Five protons in the 0h11/2 shell with J = 0 and J = 10 pairing: bounds on the lowest I = 13/2 level

Five protons occupy one j = 11/2 orbit, a finite basis of 12 states, as in the simplest model of ¹⁵¹Tm on a ¹⁴⁶Gd core. In MeV,
H = −n₀ − n₁₀,
where n_J counts the pairs of angular momentum J = 0, 2, …, 10. Bound E, the lowest of the four levels with total spin I = 13/2.

Bounds are rounded outwards (lower ones down, upper ones up), and the certificate's collected terms down. Gaps and percentages come from the printed numbers.

⟨H⟩ depends only on the mean n_J ≥ 0, so minimizing it under any conditions that every state obeys bounds E from below. There are 5·4/2 = 10 pairs, so E ≥ 10·(−1) = −10. Written as a sum over pairs, I² fixes X = 6 n₂ + 20 n₄ + 42 n₆ + 72 n₈ + 110 n₁₀ at I(I + 1) + 5·3·j(j + 1) = 195/4 + 2145/4 = 585. These sum rules still give −10.00, at n₀ = 103/22 and n₁₀ = 117/22.

The square of the rank-k multipole operator (k = 2, …, 11) can't be negative. Recoupled into pairs, it is G_k = 5 + 2 Σ R_k(J) n_J ≥ 0, with R_k(J) = −12{11/2 11/2 J; 11/2 11/2 k} (a 6j symbol). With v particles unpaired (the seniority), the quasi-spin Casimir gives n₀ = (5 − v)(9 − v)/24. The levels divide into 1 with v = 3 and 3 with v = 5, so n₀ ≤ 1/2.

Of these 11 inequalities the minimum violates six. Each step imposes the violated one that raises the bound most. Only the closest runners-up are named, and bounds come from the unrounded minima.
1. Imposing n₀ ≤ 1/2 gives E ≥ −5.58, at n₀ = 1/2, n₂ = 115/26 and n₁₀ = 66/13. In its place, G₃ (which was −8.9) would give −6.40, G₁₁ (which was −4.4) would give −6.58 and G₅ (which was −7.9) would give −6.89.
2. G₃ = 5 − (6006 n₀ + 3198 n₂ − 1058 n₄ − 2730 n₆ + 294 n₈ + 2574 n₁₀)/3003 is −5.06 there. Imposing G₃ ≥ 0 gives E ≥ −5.09, at n₀ = 1/2, n₂ ≈ 1.27, n₄ ≈ 3.64 and n₁₀ ≈ 4.59. In its place, G₁₁ (which was −1.3) would give −5.32.
3. G₄ = 5 + (6006 n₀ + 1614 n₂ − 2593 n₄ − 525 n₆ + 2373 n₈ − 2871 n₁₀)/3003 is −0.85 there. Imposing G₄ ≥ 0 gives E ≥ −5.00, at n₀ = 1/2, n₂ ≈ 1.58, n₄ ≈ 2.84, n₆ ≈ 0.586 and n₁₀ ≈ 4.49.
Now all 11 hold. For a certificate, subtract the conditions with rounded multipliers, collect terms, and give all 10 pairs the lowest coefficient:
H ≥ H − 1.033 (1/2 − n₀) − 0.1935 G₃ − 0.1118 G₄ + 0.008396 (X − 585)
≥ −6.9547 + 0.1964 n₀ + 0.1963 n₂ + 0.1962 n₄ + 0.1962 n₆ + 0.5351 n₈ + 0.1963 n₁₀
≥ −6.9547 + 10·0.1962 ≥ −5.00.
Leaving out one group at a time, the linear program falls to −6.04 without seniority, to −5.58 without the odd-rank G_k and to −5.09 without the even-rank G_k.

Trial states in this sector bound E from above. The one of seniority 3, with n_J ≈ 0.50, 1.29, 1.08, 2.05, 2.35, 2.73, gives E ≤ −3.23. One of greatest G₂, with n_J ≈ 0.11, 1.68, 1.91, 1.42, 1.55, 3.32, gives E ≤ −3.43. The best I = 13/2 vector in 30 determinants (30 ms), with n_J ≈ 0.32, 1.32, 1.87, 1.72, 1.52, 3.25, gives E ≤ −3.56. The best vector's excess of 1.44 MeV over −5.00 comes from the certificate's terms (multiplier times value in the unrounded state), led by 0.3389·1.52 for n₈ (36%), 0.1935·2.25 for G₃ (30%), 0.1118·2.52 for G₄ (20%) and 1.033·0.184 for (1/2 − n₀) (13%). The other 1% is rounding.

For O of the form a†a†a† (T1) or a†a†a (T2), the three-body terms of O†O + OO† ≥ 0 cancel, which leaves 28 matrix conditions on the n_J, of size ≤ 6. Step 3 violates twelve, above all T2 at rank 5/2. That one implies 82 n₀ + 41 n₂ + 11 n₄ + 45 n₆ + 165 n₈ − 95 n₁₀ ≥ 0, where step 3 has −263, and this cut alone gives −4.34. With all 28, a minimum (uncertified) has n_J ≈ 0.50, 1.38, 2.13, 1.21, 1.13, 3.66.
conditions | E ≥ | gap | time
sum rules | −10.00 | 644% | <1 ms
linear program | −5.00 | 144% | <1 ms
+ T1 | −4.48 | 92% | 20 ms
+ T2 | −4.16 | 60% | 50 ms
Gaps to the upper bound are shares of the 1 MeV spread of the pair energies. So −4.16 ≤ E ≤ −3.56 MeV, with the lower bound from the T2 row, whose own certificate isn't printed.

Nearby spins have these numbers of levels, two lower bounds and upper bound.
I | levels | linear program | + T1, T2 | E ≤
5/2 | 3 | −4.66 | −3.89 | −2.79
7/2 | 4 | −4.72 | −3.94 | −3.50
9/2 | 4 | −4.80 | −4.00 | −3.77
11/2 | 5 | −5.72 | −4.88 | −4.41
13/2 | 4 | −5.00 | −4.16 | −3.56
15/2 | 5 | −5.12 | −4.26 | −3.98
17/2 | 4 | −5.27 | −4.37 | −3.65
19/2 | 4 | −5.42 | −4.49 | −3.85
A further trial vector, of unrestricted spin, puts the ground state at or below −5.33. Run on all 17 possible spins, listed or not, the linear program leaves I = 11/2, 19/2, 21/2, 23/2, 25/2, 27/2, 29/2, 31/2 or 35/2 for it, the least bound among the rest being −5.27 at I = 17/2. Adding T1 and T2 proves that I = 35/2, the least bound among the rest being −5.12 at I = 27/2.